Which orbitals give the best lower bound from a few operators: 6 electrons in 5 orbitals of the molecule OC=NC1=CO1

The molecule C₃H₃NO₂ (SMILES OC=NC1=CO1, with its heavy atoms numbered from the left). Bond lengths in Å: C4–C5 1.32; C5–O6 1.58. We keep 6 electrons in 5 delocalized RHF/6-31G orbitals, named by their main parts, and freeze the other 38. Filled in the mean field: 1 = [p(C5) − p(O6)] + p(O6) + π(C4–C5), 2 = [p(C5) − p(O6)] − p(O6), 3 = p(O6) − π(C4–C5). Empty: 4 = π*(C4–C5), 5 = σ*(C5–O6).

Let a_p and b_p remove an up and a down electron from orbital p, and E_pq = a_p†a_q + b_p†b_q. Then H = Σ h_pq E_pq + ½ Σ (pq|rs) (E_pq E_rs − δ_qr E_ps) is defined by these rounded integrals, with h_pq = h_qp and (pq|rs) = (qp|rs) = (rs|pq). Any others are set to zero. That can drop small repulsion integrals, apart from their mean field, which we add to h. With that and the rounding, this H is only a model of the active space. Energies are in millihartree.
h11 = −2908, h22 = −2999, h33 = −2360, h44 = −1877, h55 = −2338, h12 = −76, h13 = −321, h14 = 144, h15 = 87, h23 = 146, h24 = −94, h25 = 232, h34 = 75, h35 = 113, h45 = 25
(11|11) = 540, (11|22) = 525, (11|33) = 436, (11|44) = 385, (11|55) = 470, (22|22) = 616, (22|33) = 422, (22|44) = 359, (22|55) = 499, (33|33) = 458, (33|44) = 386, (33|55) = 463, (44|44) = 502, (44|55) = 388, (55|55) = 595
(12|12) = 28, (13|13) = 117, (14|14) = 58, (15|15) = 45, (23|23) = 32, (24|24) = 16, (25|25) = 101, (34|34) = 78, (35|35) = 29, (45|45) = 10
(11|12) = 14, (11|13) = 100, (11|14) = −34, (11|15) = −35, (11|23) = −41, (11|24) = 18, (11|25) = −66, (11|34) = −33, (11|35) = −40, (11|45) = −6, (22|12) = 17, (22|13) = 114, (22|14) = −39, (22|15) = −39, (22|23) = −61, (22|24) = 37, (22|25) = −102, (22|34) = −39, (22|35) = −21, (22|45) = −6, (33|14) = −44, (33|15) = 4, (33|23) = −5, (33|24) = 16, (33|25) = 6, (33|34) = 39, (33|35) = −7, (33|45) = −3, (44|12) = −8, (44|13) = −36, (44|14) = 53, (44|15) = 16, (44|23) = 15, (44|24) = −23, (44|25) = 17, (44|34) = −29, (44|35) = −4, (55|12) = 33, (55|13) = 9, (55|14) = −53, (55|15) = 20, (55|23) = −5, (55|24) = 23, (55|25) = 23, (55|34) = 45, (55|35) = −10, (55|45) = −5
(12|14) = −9, (12|15) = −2, (12|23) = 8, (12|34) = 11, (12|35) = −11, (12|45) = −2, (13|14) = −19, (13|15) = −53, (13|23) = −45, (13|24) = 19, (13|25) = −80, (13|34) = −55, (13|35) = −17, (13|45) = 4, (14|23) = 12, (14|24) = −19, (14|25) = 4, (14|34) = −41, (14|35) = 8, (14|45) = 6, (15|23) = 9, (15|24) = −6, (15|25) = 49, (15|34) = 29, (15|35) = 3, (15|45) = −8, (23|24) = −11, (23|25) = 36, (23|34) = 21, (23|35) = 11, (23|45) = 6, (24|25) = −13, (24|34) = 8, (24|35) = 5, (24|45) = 2, (25|34) = 50, (25|35) = 16, (25|45) = 3, (34|35) = 8, (34|45) = −4, (35|45) = 10

E₀ is the lowest energy of this finite-basis H for 6 electrons with total spin 0. ⟨H⟩ is linear in the moments γ_pq = ⟨E_pq⟩ and Γ(pq|rs) = ⟨E_pq E_rs⟩ − δ_qr γ_ps, the spin-free one- and two-electron reduced density matrices (RDMs). As H is real, we can take the state to be real, with γ_pq = γ_qp and Γ(pq|rs) = Γ(rs|pq) = Γ(qp|sr). Minimizing ⟨H⟩ over all values of the moments that meet a chosen set of necessary conditions is a semidefinite program, and gives a lower bound (the variational 2-RDM method, or bootstrap).

Our operators are the excitations E_pq, the triplet excitations M_pq = √6 b_p†a_q, the singlet pairs S_pq = b_q a_p + b_p a_q, the triplet pairs T_pq = √6 a_q a_p, the hole pairs S† and T†, and c_p = √2 a_p and c†. The square roots only clear fractions. Averaging a state over all directions of its spin leaves γ and Γ unchanged, so we always do so, for trial states too. Then γ and Γ determine the averages of our operators' products. Normal ordering gives
⟨E_pq†E_rs⟩ = δ_pr γ_qs + Γ(qp|rs)
⟨S_pq†S_rs⟩ = Γ(pr|qs) + Γ(ps|qr)
⟨T_pq†T_rs⟩ = Γ(pr|qs) − Γ(ps|qr)
For holes, add 2δ_pq w_rs + 2δ_rs w_pq − δ_ps w_rq − δ_rq w_ps to each Γ(pq|rs), where w = δ − γ.

The N-representability conditions that we impose are:
- Sum rules, two for the number of electrons and one for the total spin: Σ γ_pp = 6, Σ_r Γ(pq|rr) = 5γ_pq and Σ_r Γ(pr|rq) = −γ_pq.
- Box bounds: 0 ≤ γ_pp ≤ 2, 0 ≤ Γ(pp|qq) ≤ 4, and any other γ is within ±1 and Γ within ±2.
- ⟨A†A⟩ ≥ 0 for each single operator A above.
- The square O†O has ⟨O†O⟩ ≥ 0 for every real combination O of the operators in a chosen basis, so that their moment matrix ⟨A†B⟩ is positive semidefinite. It has a block for each type of operator, and the constant 1 counts as type E. Complete blocks give the P (S, T), Q (S†, T†) and G (E, M) conditions.

This H is small enough to diagonalize, so we do that first. To make a trial state, we take the main kets of the exact lowest state, and optimize and round their amplitudes. This trial state, which we don't normalize, gives an upper bound. In its kets, pq creates the singlet pair a_p†b_q† + a_q†b_p†, and pp creates a_p†b_p†.
ψ = 200|11 22 33⟩ − 21|11 22 44⟩ − 17|11 33 55⟩ − 11|11 25 34⟩ − 11|13 22 44⟩ − 10|22 33 44⟩ − 9|11 22 34⟩ − 8|11 22 55⟩ + 8|12 33 55⟩ + 6|11 25 33⟩ + 6|14 22 33⟩ − 6|22 33 55⟩ + 4|15 22 33⟩ + 3|11 23 44⟩ + 3|11 23 55⟩ − 3|11 24 35⟩ + 3|11 34 55⟩ − 3|12 33 44⟩ + 3|13 22 45⟩ − 3|15 22 34⟩ − 2|11 22 45⟩ − 2|11 33 44⟩ + 2|11 33 45⟩ + 2|11 44 55⟩ − 2|12 34 55⟩ − 2|13 25 44⟩ + 2|15 24 33⟩ − |12 44 55⟩ + |13 44 55⟩ + |22 44 55⟩
Its energy is U ≈ −9785.607, and its correlation energy, counted from its first ket, is 44. The orbitals hold 1.98, 1.97, 1.95, 0.06 and 0.04 electrons. By the gap we mean U minus the lower bound, and by a gain or loss a rise or fall of the lower bound. We also solve with complete blocks beforehand, and use that bound and E₀ to judge our progress and decide when to stop.

We start with these operators in the basis:
Complete blocks: M, S†, T
The bound is then −10098.

A complete block is the same condition in any orbitals, but a few operators are not, and nor are the box bounds. We add up to 14 operators in these orbitals, and then start again in localized orbitals that span the same space. To set that budget, we made a first run in each set of orbitals, not shown here. Each could go past 9 operators while its gap was still large, but had to stop once it had 21 or more. They added 20 and 14 respectively. We took the smallest number, but at least 9. At each step we look for single operators or small groups that would rule out the current minimizer, and shortlist them, mainly by cheap estimates that use ψ. We try each candidate by solving again, and keep the one that raises the bound most per operator. Those that we show or work through are picked afterwards: the winner, and a sample that favours large gains and violations. Choices are made before rounding, and ties or very near ties are broken arbitrarily. Gains, losses and computed bounds follow from the rounded gaps, so a very small gain or loss shows as zero. Moments, matrix entries, weights and other diagnostics are each rounded from unrounded values, so they can disagree in the last digits, or show as zero when small. Numbers are computed in floating point unless they are called proved. Proved bounds are rounded outwards, and the windows between them come from the printed numbers, as do percentages. By the minimizer we mean the optimal moments, taken near their analytic centre if they aren't unique.

If a square averages to −v at the minimizer, forcing it up to zero should raise the bound by about kv²/2, where k is its stiffness. A new operator often gains more than that, since it allows other squares too. One extra solve gives the stiffness of every square: 1/k = gᵀ(∇²Φ)⁻¹g, where g is the gradient of that average with respect to the independent moments, and Φ = −μ Σ log det is the interior-point solver's barrier, summed over the blocks and scalar inequalities, at the central path's point with μ = gap/200.

Step 1. The gap is 312. We try 22 candidates, and show 10.
(a) The minimizer has Γ(14|44) = −0.26 (−0.01 in ψ; coefficient 106 in ⟨H⟩, counting every term with this moment), Γ(34|44) = 0.20 (0.01 in ψ; coefficient −58 in ⟨H⟩), Γ(11|44) = 0.64, Γ(13|44) = 0.23, Γ(14|41) = −0.18, Γ(14|43) = −0.01, Γ(33|44) = 0.39, Γ(34|43) = 0.14 and Γ(44|44) = 0.04. For O = S44 + 0.7 S14 − 0.5 S34,
⟨O†O⟩ = 2Γ(44|44) + 0.49[Γ(11|44) + Γ(14|41)] + 0.25[Γ(33|44) + Γ(34|43)] + 2.8Γ(14|44) − 2Γ(34|44) − 0.7[Γ(13|44) + Γ(14|43)] = 0.08 + 0.23 + 0.13 − 0.73 − 0.40 − 0.15 = −0.84, against 0.053 in ψ.
Adding S14, S34 and S44 would give the enlarged matrix the lowest eigenvalue −0.49, whose eigenvector's square has stiffness 320, which suggests a gain of 38. They gain 31.
(b) The minimizer has γ55 = 0.78 (0.04 in ψ) and Γ(13|25) = 0.97 (0.00 in ψ; coefficient −160 in ⟨H⟩). For A = T12† and B = T35†,
⟨A†A⟩ = 6 − 3γ11 − 3γ22 + Γ(11|22) − Γ(12|21) = 0
⟨A†B⟩ = Γ(13|25) − Γ(15|23) = 1.89, ⟨B†B⟩ = 6 − 3γ33 − 3γ55 + Γ(33|55) − Γ(35|53) = 0.61
So O = A − 0.9B has ⟨O†O⟩ = −2.9, against 0.09 in ψ.
Adding T12† and T35† would give eigenvalue −1.6 and stiffness 150, so we expect 192. They gain 121.
(c) The minimizer has Γ(15|23) = −0.92 (0.00 in ψ; coefficient 18 in ⟨H⟩), γ22 = 1.63, γ33 = 1.44, γ55 = 0.78, Γ(15|32) = −0.39, Γ(15|51) = −0.46, Γ(23|23) = −0.11 and Γ(23|32) = −1.10. For O = E15 + 0.8 E32 + 0.5 E23,
⟨O†O⟩ = [γ55 + Γ(15|51)] + 0.64[γ22 + Γ(23|32)] + 0.25[γ33 + Γ(23|32)] + 1.6Γ(15|23) + Γ(15|32) + 0.8Γ(23|23) = 0.32 + 0.34 + 0.09 − 1.47 − 0.39 − 0.09 = −1.20, against 0.06 in ψ.
Adding E15, E23 and E32 would give eigenvalue −0.63 and stiffness 78, so we expect 15. They gain 22.
Gains from other candidates: E15 and E32 → 20; E25 and E31 → 30; E25, E31 and E52 → 53; S14 and S44 → 10; T12†, T15† and T23† → 98; T12†, T23† and T35† → 141; T15† and T23† → 13.
We keep T12† and T35†.

The dual solution is a certificate: it writes ⟨H⟩ as the bound plus nonnegative terms, such as weighted squares. A term's slack is its value in ψ, so the slacks add up to the gap and show where the bound, or ψ, falls short. In a tight certificate, an operator's square can therefore have a large weight only if the operator nearly annihilates ψ. A certificate's split into squares isn't unique, so squares that we quote in different places can come from different splits.

Step 2. The gap is 190.5. We try 22 candidates, and show 7.
Terms with most slack, taking at most one from each block: the square of T45 − 0.76 T15 − 0.56 T23 + 0.4 T35 + … with weight 25 has 64; the square of S14† − 0.8 S13† + 0.75 S44† + 0.47 S11† + … with weight 35 has 47.
(a) The minimizer has Γ(22|33) = 2.54 (3.85 in ψ) and Γ(11|22) = 2.84 (3.90 in ψ). For A = T12† and B = T23†,
⟨A†A⟩ = 6 − 3γ11 − 3γ22 + Γ(11|22) − Γ(12|21) = 0.23
⟨A†B⟩ = 3γ13 + Γ(12|23) − Γ(13|22) = 0.85, ⟨B†B⟩ = 6 − 3γ22 − 3γ33 + Γ(22|33) − Γ(23|32) = 0.37
So O = A − 0.9B has ⟨O†O⟩ = −1.0, against 0.01 in ψ.
Adding T23† would give eigenvalue −0.71 and stiffness 58, so we expect 15. It gains 19.1.
(b) The minimizer has γ55 = 0.59 (0.04 in ψ) and Γ(22|33) = 2.54 (3.85 in ψ). For A = T15† and B = T23†,
⟨A†A⟩ = 6 − 3γ11 − 3γ55 + Γ(11|55) − Γ(15|51) = 0.30
⟨A†B⟩ = Γ(12|53) − Γ(13|52) = −1.08, ⟨B†B⟩ = 6 − 3γ22 − 3γ33 + Γ(22|33) − Γ(23|32) = 0.37
So O = A + B has ⟨O†O⟩ = −1.5, against 0.03 in ψ.
Adding T15† and T23† would give eigenvalue −1.3 and stiffness 92, so we expect 78. They gain 62.7, and separately they gain 1.0 and 19.1.
Gains from other candidates: S14, S33 and S44 → 5.2; S14, S34 and S44 → 12.9; T15†, T23† and T45† → 83.2; T24† → 17.1; T34† → 5.3.
We keep T15† and T23†. Since T15† puts an electron into the nearly full orbital 1, it nearly annihilates ψ, and its square averages to only 0.040 there. The new certificate has T15† in the square of T12† − 0.96 T15† − 0.58 T23† − 0.31 T35†, with weight 38, and its cross terms with T15† supply −42 of the coefficient −160 of Γ(13|52) in ⟨H⟩.

Step 3. The gap is 127.8. We try 22 candidates, and show 9.
Terms with most slack: the square of T45 − 0.47 T15 + 0.41 T35 − 0.39 T23 + … with weight 38 has 42; the square of S14† + 0.73 S11† − 0.69 S24† − 0.68 S13† + … with weight 27 has 20; the square of M24 + 0.82 M21 + 0.47 M11 − 0.46 M23 + … with weight 27 has 14.
(a) The minimizer has γ44 = 0.40 (0.06 in ψ) and γ55 = 0.39 (0.04 in ψ). For A = T24†, B = T12† and C = T35†,
⟨A†A⟩ = 6 − 3γ22 − 3γ44 + Γ(22|44) − Γ(24|42) = 0.12
⟨A†B⟩ = 3γ14 + Γ(12|24) − Γ(14|22) = −0.32, ⟨B†B⟩ = 6 − 3γ11 − 3γ22 + Γ(11|22) − Γ(12|21) = 0.19
⟨A†C⟩ = Γ(23|45) − Γ(25|43) = 0.36, ⟨B†C⟩ = Γ(13|25) − Γ(15|23) = 0.20, ⟨C†C⟩ = 6 − 3γ33 − 3γ55 + Γ(33|55) − Γ(35|53) = 0.23
So O = A + 0.8B − 0.8C has ⟨O†O⟩ = −1.0, against 0.23 in ψ.
Adding T24† would give eigenvalue −0.47 and stiffness 110, so we expect 12. It gains 19.3.
(b) The minimizer has Γ(22|33) = 3.08 (3.85 in ψ) and Γ(25|34) = −0.89 (−0.18 in ψ; coefficient 100 in ⟨H⟩). For A = T23† and B = T45†,
⟨A†A⟩ = 6 − 3γ22 − 3γ33 + Γ(22|33) − Γ(23|32) = 0.34
⟨A†B⟩ = Γ(24|35) − Γ(25|34) = 1.56, ⟨B†B⟩ = 6 − 3γ44 − 3γ55 + Γ(44|55) − Γ(45|54) = 4.55
So O = A − 0.3B has ⟨O†O⟩ = −0.19, against 0.39 in ψ.
Adding T45† would give eigenvalue −0.40 and stiffness 200, so we expect 16. It gains 20.5.
(c) The minimizer has Γ(22|33) = 3.08 (3.85 in ψ) and Γ(25|34) = −0.89 (−0.18 in ψ; coefficient 100 in ⟨H⟩). For A = T23†, B = T13† and C = T45†,
⟨A†A⟩ = 6 − 3γ22 − 3γ33 + Γ(22|33) − Γ(23|32) = 0.34
⟨A†B⟩ = −3γ12 + Γ(12|33) − Γ(13|32) = −0.29, ⟨B†B⟩ = 6 − 3γ11 − 3γ33 + Γ(11|33) − Γ(13|31) = 0.39
⟨A†C⟩ = Γ(24|35) − Γ(25|34) = 1.56, ⟨B†C⟩ = Γ(14|35) − Γ(15|34) = 0.65, ⟨C†C⟩ = 6 − 3γ44 − 3γ55 + Γ(44|55) − Γ(45|54) = 4.55
So O = A + 0.6B − 0.4C has ⟨O†O⟩ = −0.70, against 0.71 in ψ.
Adding T13† and T45† would give eigenvalue −0.74 and stiffness 160, so we expect 44. They gain 44.4, and separately they gain 10.3 and 20.5.
Gains from other candidates: E13 and E23 → 1.3; E13, E25 and E43 → 7.7; E25, E34 and E43 → 12.9; S14, S34 and S44 → 4.0; T25† → 17.3; T34† → 1.3.
We keep T13† and T45†.

In tables, O combines the new operators, and perhaps some already in the basis, so that its square has a negative average at the minimizer.

Steps 4 to 8, showing only what we keep:
step | gap | add | O | ⟨O†O⟩ | in ψ | gain
4 | 83.4 | E25, E34, E43, E52 | E25 + 0.9 E34 + 0.5 E43 + 0.5 E52 | −1.2 | 0.45 | 23.2
5 | 60.2 | T25† | T25† + 0.7 T12† − 0.6 T23† | −0.55 | 0.011 | 12.5
6 | 47.7 | E15 | E15 + 0.4 E34 + 0.4 E43 | −0.17 | 0.21 | 15.1
7 | 32.6 | E31 | E31 − 0.7 E25 − 0.7 E34 − 0.2 E43 − 0.2 E52 | −0.16 | 0.070 | 6.6
8 | 25.98 | E51 | E25 + 0.9 E34 + 0.8 E15 + 0.3 E43 + 0.3 E51 + 0.3 E52 | −0.10 | 0.13 | 5.38

With 14 operators added, the bound is −9806.21 and the gap is 20.60.

The sum-of-squares certificate for the conditions that we chose, rounded to rational numbers and verified in exact arithmetic, proves E₀ ≥ −9806.21. These are some of its main squares:
weight | operator | slack
95 | S22† − 0.56 S25† − 0.4 S23† + 0.29 S24† + … | 0.4
95 | E25 + 0.74 E34 − 0.54 E31 + 0.45 E15 + … | 4.1
59 | M14 − 0.35 M44 − 0.3 M34 − 0.29 M12 + … | 1.4
Since S22† puts an electron into the nearly full orbital 2, it nearly annihilates ψ, and its square averages to only 0.031 there.

With the trial state, we have proved −9806.21 ≤ E₀ ≤ −9785.60, a window of 20.61, or 47% of ψ's correlation energy. Our earlier diagonalization gave E₀ ≈ −9786.54, so the lower bound is off by 19.67 and the upper by 0.94.

Now take localized orbitals. In terms of the first set of orbitals χ, they are:
1 = p(C5) − p(O6) ≈ 0.50χ1 + 0.86χ2 + 0.09χ3
2 = p(O6) ≈ 0.70χ1 − 0.47χ2 + 0.54χ3
3 = π(C4–C5) ≈ 0.51χ1 − 0.20χ2 − 0.84χ3
4 = π*(C4–C5) ≈ χ4
5 = σ*(C5–O6) ≈ χ5
The integrals are rounded afresh, so E₀ may change a little:
h11 = −3046, h22 = −3034, h33 = −2187, h44 = −1876, h55 = −2339, h12 = −13, h13 = −40, h14 = 2, h15 = 253, h23 = −83, h24 = 185, h25 = 10, h34 = 26, h35 = −100, h45 = 13
(11|11) = 628, (11|22) = 605, (11|33) = 344, (11|44) = 358, (11|55) = 520, (22|22) = 749, (22|33) = 301, (22|44) = 350, (22|55) = 462, (33|33) = 502, (33|44) = 421, (33|55) = 451, (44|44) = 502, (44|55) = 388, (55|55) = 596
(12|12) = 30, (13|13) = 8, (14|14) = 8, (15|15) = 132, (23|23) = 7, (24|24) = 32, (25|25) = 15, (34|34) = 112, (35|35) = 29, (45|45) = 10
(11|12) = 2, (11|13) = 5, (11|15) = −106, (11|23) = −6, (11|24) = −62, (11|25) = −3, (11|34) = −4, (11|35) = 27, (11|45) = −3, (22|12) = 2, (22|15) = −150, (22|23) = −9, (22|24) = −95, (22|25) = −4, (22|34) = 27, (22|35) = 23, (33|12) = 3, (33|13) = 8, (33|14) = −3, (33|15) = 75, (33|23) = −6, (33|24) = 24, (33|34) = −67, (33|35) = 6, (33|45) = −4, (44|12) = 2, (44|13) = 4, (44|14) = 5, (44|15) = 22, (44|23) = 16, (44|24) = 32, (44|34) = 56, (44|35) = 5, (44|45) = −2, (55|13) = 7, (55|14) = −2, (55|15) = 29, (55|23) = −11, (55|24) = −24, (55|34) = −69, (55|35) = 17
(12|14) = −7, (12|25) = −16, (12|35) = 3, (12|45) = 3, (13|14) = −3, (13|15) = 7, (13|34) = −5, (13|35) = 14, (13|45) = −7, (14|23) = 2, (14|25) = 5, (14|34) = 7, (14|35) = −8, (14|45) = 4, (15|24) = 40, (15|34) = −44, (15|35) = −4, (23|24) = 7, (23|34) = 21, (24|34) = 9, (24|35) = −5, (25|35) = −3, (25|45) = −2, (34|35) = −3, (34|45) = 3, (35|45) = −13

As before, we first diagonalize H, solve with complete blocks, and make a trial state:
ψ = 200|11 22 33⟩ − 29|11 22 44⟩ − 22|22 33 55⟩ + 10|11 22 34⟩ + 10|15 22 34⟩ + 7|15 22 33⟩ − 7|15 24 33⟩ − 6|11 22 55⟩ − 4|11 33 44⟩ + 4|14 22 35⟩ + 4|22 44 55⟩ − 3|15 22 44⟩ − 3|22 34 55⟩ + 3|24 33 55⟩ − 2|11 23 55⟩ − 2|11 33 55⟩ + |11 24 35⟩ + |15 33 44⟩
Its energy is U ≈ −9788.982, and its correlation energy, counted from its first ket, is 44. The orbitals hold 1.96, 1.99, 1.94, 0.06 and 0.04 electrons, each rounded separately.

With the same starting basis, the bound is −10034.0.

Step 1. The gap is 245.0. We try 22 candidates, and show 9.
Slack in each block or other part of the certificate, leaving out any that rounds to zero: single operators 1, M 49, S† 54, T 141.
(a) The minimizer has Γ(34|44) = −0.31 (−0.02 in ψ; coefficient 112 in ⟨H⟩), Γ(33|44) = 0.26, Γ(34|43) = −0.03 and Γ(44|44) = 0.05. For O = S44 + 0.9 S34,
⟨O†O⟩ = 2Γ(44|44) + 0.81[Γ(33|44) + Γ(34|43)] + 3.6Γ(34|44) = 0.10 + 0.19 − 1.12 = −0.83, against 0.048 in ψ.
Adding S34 and S44 would give eigenvalue −0.47 and stiffness 300, so we expect 33. They gain 22.9.
(b) The minimizer has γ55 = 0.70 (0.04 in ψ) and Γ(15|22) = 0.98 (0.13 in ψ; coefficient −300 in ⟨H⟩). For A = T12† and B = T25†,
⟨A†A⟩ = 6 − 3γ11 − 3γ22 + Γ(11|22) − Γ(12|21) = 0
⟨A†B⟩ = 3γ15 + Γ(12|25) − Γ(15|22) = −1.82, ⟨B†B⟩ = 6 − 3γ22 − 3γ55 + Γ(22|55) − Γ(25|52) = 0.28
So O = A + 0.9B has ⟨O†O⟩ = −3.0, against 0.01 in ψ.
Adding T12† and T25† would give eigenvalue −1.7 and stiffness 150, so we expect 217. They gain 140.1.
(c) The minimizer has γ55 = 0.70 (0.04 in ψ) and Γ(15|22) = 0.98 (0.13 in ψ; coefficient −300 in ⟨H⟩). For A = T12†, B = T25† and C = T14†,
⟨A†A⟩ = 6 − 3γ11 − 3γ22 + Γ(11|22) − Γ(12|21) = 0
⟨A†B⟩ = 3γ15 + Γ(12|25) − Γ(15|22) = −1.82, ⟨B†B⟩ = 6 − 3γ22 − 3γ55 + Γ(22|55) − Γ(25|52) = 0.28
⟨A†C⟩ = −3γ24 + Γ(11|24) − Γ(12|41) = 0.55, ⟨B†C⟩ = Γ(12|45) − Γ(15|42) = 0.26, ⟨C†C⟩ = 6 − 3γ11 − 3γ44 + Γ(11|44) − Γ(14|41) = 0.41
So O = A + 0.9B − 0.3C has ⟨O†O⟩ = −3.5, against 0.02 in ψ.
Adding T12†, T14† and T25† would give eigenvalue −1.8 and stiffness 180, so we expect 292, except that a gain can't exceed the gap. They gain 160.1.
Gains from other candidates: E15, E22 and E33 → 106.2; E22, E33 and E51 → 50.0; E34, E44 and E55 → 13.9; S33 and S44 → 2.5; T12† and T14† → 15.1; T25† and T35† → 0.5.
We keep T12† and T25†.

Step 2. The gap is 104.9. We try 22 candidates, and show 9.
Slack by part: M 47, S† 21, T 36, T† 1.
Terms with most slack: the square of T45 − 0.62 T35 − 0.22 T12 + 0.22 T13 + … with weight 55 has 29; the square of M14 + 0.36 M13 + 0.34 M12 + 0.31 M54 + … with weight 41 has 16.
(a) The minimizer has Γ(11|22) = 3.39 (3.91 in ψ) and Γ(12|21) = −1.68 (−1.96 in ψ; coefficient 30 in ⟨H⟩). For A = T12† and B = T45†,
⟨A†A⟩ = 6 − 3γ11 − 3γ22 + Γ(11|22) − Γ(12|21) = 0.05
⟨A†B⟩ = Γ(14|25) − Γ(15|24) = 1.17, ⟨B†B⟩ = 6 − 3γ44 − 3γ55 + Γ(44|55) − Γ(45|54) = 5.00
So O = A − 0.2B has ⟨O†O⟩ = −0.22, against 0.16 in ψ.
Adding T45† would give eigenvalue −0.30 and stiffness 290, so we expect 13. It gains 20.3.
(b) The minimizer has Γ(15|34) = 0.83 (0.15 in ψ; coefficient −88 in ⟨H⟩) and Γ(15|24) = −0.63 (−0.13 in ψ; coefficient 80 in ⟨H⟩). For A = E15, B = E43 and C = E42,
⟨A†A⟩ = γ55 + Γ(15|51) = 0.23
⟨A†B⟩ = Γ(15|34) = 0.83, ⟨B†B⟩ = γ33 + Γ(34|43) = 1.77
⟨A†C⟩ = Γ(15|24) = −0.63, ⟨B†C⟩ = γ23 + Γ(24|43) = 0.02, ⟨C†C⟩ = γ22 + Γ(24|42) = 1.80
So O = A − 0.4B + 0.3C has ⟨O†O⟩ = −0.37, against 0.34 in ψ.
Adding E15, E42 and E43 would give eigenvalue −0.30 and stiffness 260, so we expect 12. They gain 15.4.
(c) The minimizer has γ24 = −0.18 (−0.01 in ψ; coefficient 370 in ⟨H⟩) and γ44 = 0.29 (0.06 in ψ). For A = T12† and B = T14†,
⟨A†A⟩ = 6 − 3γ11 − 3γ22 + Γ(11|22) − Γ(12|21) = 0.05
⟨A†B⟩ = −3γ24 + Γ(11|24) − Γ(12|41) = 0.30, ⟨B†B⟩ = 6 − 3γ11 − 3γ44 + Γ(11|44) − Γ(14|41) = 0.13
So O = A − 0.9B has ⟨O†O⟩ = −0.38, against 0.058 in ψ.
Adding T14† would give eigenvalue −0.34 and stiffness 180, so we expect 10. It gains 20.0.
Gains from other candidates: E15, E23 and E24 → 2.6; E34, E44 and E55 → 8.3; T13† and T45† → 24.6; T15† → 0.6; T24† → 0.1; T35† → 0.7.
We keep T45†, which puts a triplet pair into π*(C4–C5) and σ*(C5–O6). The new certificate has T45† in the square of T12† + 0.66 T25† − 0.1 T45†, with weight 132, and its cross terms with T45† supply 26 of the coefficient 80 of Γ(15|24) in ⟨H⟩.

Step 3. The gap is 84.6. We try 22 candidates, and show 8.
(a) The minimizer has Γ(15|34) = 0.96 (0.15 in ψ; coefficient −88 in ⟨H⟩). For A = E15, B = E34, C = E43 and D = E51,
⟨A†A⟩ = γ55 + Γ(15|51) = 0.19
⟨A†B⟩ = Γ(15|43) = 0.05, ⟨B†B⟩ = γ44 + Γ(34|43) = 0.21
⟨A†C⟩ = Γ(15|34) = 0.96, ⟨B†C⟩ = Γ(34|34) = −0.45, ⟨C†C⟩ = γ33 + Γ(34|43) = 1.84
⟨A†D⟩ = Γ(15|15) = −0.45, ⟨B†D⟩ = Γ(15|34) = 0.96, ⟨C†D⟩ = Γ(15|43) = 0.05, ⟨D†D⟩ = γ11 + Γ(15|51) = 1.83
So O = A − B − 0.6C + 0.6D has ⟨O†O⟩ = −1.8, against 0.66 in ψ.
Adding E15, E34, E43 and E51 would give eigenvalue −0.67 and stiffness 180, so we expect 40. They gain 44.1.
(b) The minimizer has Γ(15|34) = 0.96 (0.15 in ψ; coefficient −88 in ⟨H⟩) and Γ(14|35) = −0.50 (−0.02 in ψ; coefficient −16 in ⟨H⟩). For A = T13†, B = T12† and C = T45†,
⟨A†A⟩ = 6 − 3γ11 − 3γ33 + Γ(11|33) − Γ(13|31) = 0.36
⟨A†B⟩ = −3γ23 + Γ(11|23) − Γ(12|31) = 0.03, ⟨B†B⟩ = 6 − 3γ11 − 3γ22 + Γ(11|22) − Γ(12|21) = 0.07
⟨A†C⟩ = Γ(14|35) − Γ(15|34) = −1.47, ⟨B†C⟩ = Γ(14|25) − Γ(15|24) = 0.60, ⟨C†C⟩ = 6 − 3γ44 − 3γ55 + Γ(44|55) − Γ(45|54) = 5.34
So O = A − 0.9B + 0.4C has ⟨O†O⟩ = −0.39, against 0.67 in ψ.
Adding T13† would give eigenvalue −0.20 and stiffness 92, so we expect 1.8. It gains 4.3.
Gains from other candidates: E12, E14 and E53 → 0.6; E14, E53 and E54 → 0.9; E15 and E43 → 10.8; E34, E44 and E55 → 4.8; T14† → 4.3; T24† → 0.0.
We keep E15, E34, E43 and E51. To see why E15 and E51 go together, note that E15|22 33 55⟩ = E51|11 22 33⟩. These kets have amplitudes −22 and 200 in ψ, so they cancel in E15 + 0.11 E51. Its square averages to 0.029 in ψ, against 0.052 for E15 alone. The new certificate has E51 in the square of E15 − 0.7 E34 + 0.27 E51 − 0.24 E43, with weight 83, and its cross terms with E51 supply −31 of the coefficient −88 of Γ(15|34) in ⟨H⟩.

Steps 4 to 8, showing only what we keep:
step | gap | add | O | ⟨O†O⟩ | in ψ | gain
4 | 40.5 | T14† | T12† − T14† | −0.35 | 0.073 | 8.9
5 | 31.6 | E42 | E15 + 0.2 E42 + 0.2 E51 | −0.073 | 0.072 | 9.1
6 | 22.49 | E22 | E15 + 0.2 E51 − 0.1 E22 + 0.1 E42 − 0.1 E43 | −0.028 | 0.041 | 2.98
7 | 19.51 | E24, E33 | E15 − 0.7 E22 + 0.7 E24 + 0.6 E33 + 0.3 E51 | −0.11 | 0.11 | 5.52
8 | 13.99 | E44, E55 | E34 + 0.9 E44 − 0.9 E55 + 0.2 E43 | −0.10 | 0.12 | 4.42

With 14 operators added, the bound is −9798.55 and the gap is 9.57.

The sum-of-squares certificate for the conditions that we chose, rounded to rational numbers and verified in exact arithmetic, proves E₀ ≥ −9798.56. These are some of its main squares:
weight | operator | slack
227 | E15 − 0.38 E22 + 0.35 E33 + 0.26 E24 + … | 0.8
76 | S33† + 0.52 S23† + 0.16 S44† + 0.15 S24† + … | 0.4
44 | M34 − 0.3 M44 + 0.19 M24 + 0.18 M14 + … | 0.6
Note that E33|11 22 33⟩ = E22|11 22 33⟩. So this ket of ψ is annihilated by E33 − E22. Its square averages to 0.11 in ψ, against 3.9 for E33 alone.

With the trial state, we have proved −9798.56 ≤ E₀ ≤ −9788.98, a window of 9.58, or 22% of ψ's correlation energy. Our earlier diagonalization gave E₀ ≈ −9789.46, so the lower bound is off by 9.10 and the upper by 0.48.

Each set of orbitals has its own trial state, and complete blocks would leave them gaps of 3.56 and 3.07. So to compare them, we give how far each gap is above that:
operators added, at most | delocalized orbitals | localized orbitals
0 | 308 | 241.9
3 | 186.9 | 81.5
6 | 79.8 | 81.5
8 | 79.8 | 28.5
11 | 44.1 | 16.44
14 | 17.04 | 6.50